A ring of 18 squares around 2/5 of a flux quantum

· A B C D E
F G ○ ○ H I
J K ○ L M ·
N O P Q R ·

A flux f = 2/5 threads the hole ○, and the lettered unit squares are field-free, with Neumann walls. Bound the lowest eigenvalue λ₁ of the continuum magnetic Laplacian.

Bounds, including those on the difference between two levels, are rounded outwards (lower ones down, upper ones up). Gaps and that difference come from the printed bounds.

For an upper bound, let ψ have constant modulus, and let its phase change only across the strips from the hole to the outside: B, C and P of length 1; FG, HI, JK, LM and LQ of length 2. They cross at right angles in L, and add like resistors, to Σ1/length = 11/2, so λ₁ ≤ (4π/5)²/(18×11/2) ≤ 0.0639.

From below, split ψ into its means on the squares and a remainder, which costs at least π². That gives 1/λ₁ ≤ 1/a + 1/π², where a is the lowest level of the squares' graph Laplacian, with the phase 4π/5 on OP. Less 0.0338, that matrix has these Gaussian pivots:

square | neighbours | diagonal | pivot
A | B G | 1.9662 | 1.966
B | A C | 1.9662 | 1.458
C | B D | 1.9662 | 1.280
D | C E H | 2.9662 | 2.185
E | D I | 1.9662 | 1.509
F | G J | 1.9662 | 1.966
G | A F K | 2.9662 | 1.632
H | D I M | 2.9662 | 2.354
I | E H | 1.9662 | 0.568
J | F K N | 2.9662 | 2.293
K | G J O | 2.9662 | 1.565
L | M Q | 1.9662 | 1.966
M | H L R | 2.9662 | 1.461
N | J O | 1.9662 | 1.310
O | K N P | 2.9662 | 0.869
P | O Q | 1.9662 | 0.815
Q | L P R | 2.9662 | 1.217
R | M Q | 1.9662 | 0.0013

All 18 are positive, so a > 0.0338 and λ₁ ≥ 0.0336. On Crouzeix–Raviart triangles of diameter h:

h | edges | Liu's bound | linear Ritz | gap/Ritz | time
1 | 122 | 0.0372 | 0.0462 | 19% | 10 ms
1/2 | 460 | 0.0394 | 0.0431 | 8.6% | 20 ms
1/4 | 1784 | 0.0404 | 0.0419 | 3.6% | 40 ms
1/8 | 7024 | 0.04087 | 0.04143 | 1.4% | 0.1 s

Given Liu's bound on a higher level, Lehmann–Goerisch with quartic elements encloses two.

f | graph bound | given | λ₁ | λ₂ | strips' bound
1/16 | 0.000848 | λ₃ ≥ 0.35 | 0.001032 to 0.001033 | 0.1857 to 0.1858 | π²/6336 ≤ 0.00156
1/8 | 0.00338 | λ₃ ≥ 0.366 | 0.004124 to 0.004125 | 0.1731 to 0.1732 | π²/1584 ≤ 0.00624
1/4 | 0.0133 | λ₃ ≥ 0.411 | 0.01638 to 0.01639 | 0.1372 to 0.1373 | π²/396 ≤ 0.0250
3/8 | 0.0298 | λ₃ ≥ 0.459 | 0.03634 to 0.03635 | 0.09950 to 0.09951 | π²/176 ≤ 0.0561
2/5 | 0.0336 | λ₃ ≥ 0.467 | 0.04114 to 0.04115 | 0.09244 to 0.09246 | 16π²/2475 ≤ 0.0639
7/16 | 0.0398 | λ₃ ≥ 0.476 | 0.04864 to 0.04865 | 0.08247 to 0.08248 | 49π²/6336 ≤ 0.0764
1/2 | 0.0477 | λ₃ ≥ 0.483 | 0.05803 to 0.05804 | 0.07149 to 0.07150 | π²/99 ≤ 0.0997

At f = 1/2 they avoid crossing by 0.0134 to 0.0135, and the lower quartic state has these probabilities, in percent and uncertified:

  · 1.8 0.3 0.7 2.9 4.2
5.3 4.1   ○   ○ 4.9 4.9
6.7 6.5   ○ 8.3 7.4   ·
7.7 8.0 8.7 8.9 8.7   ·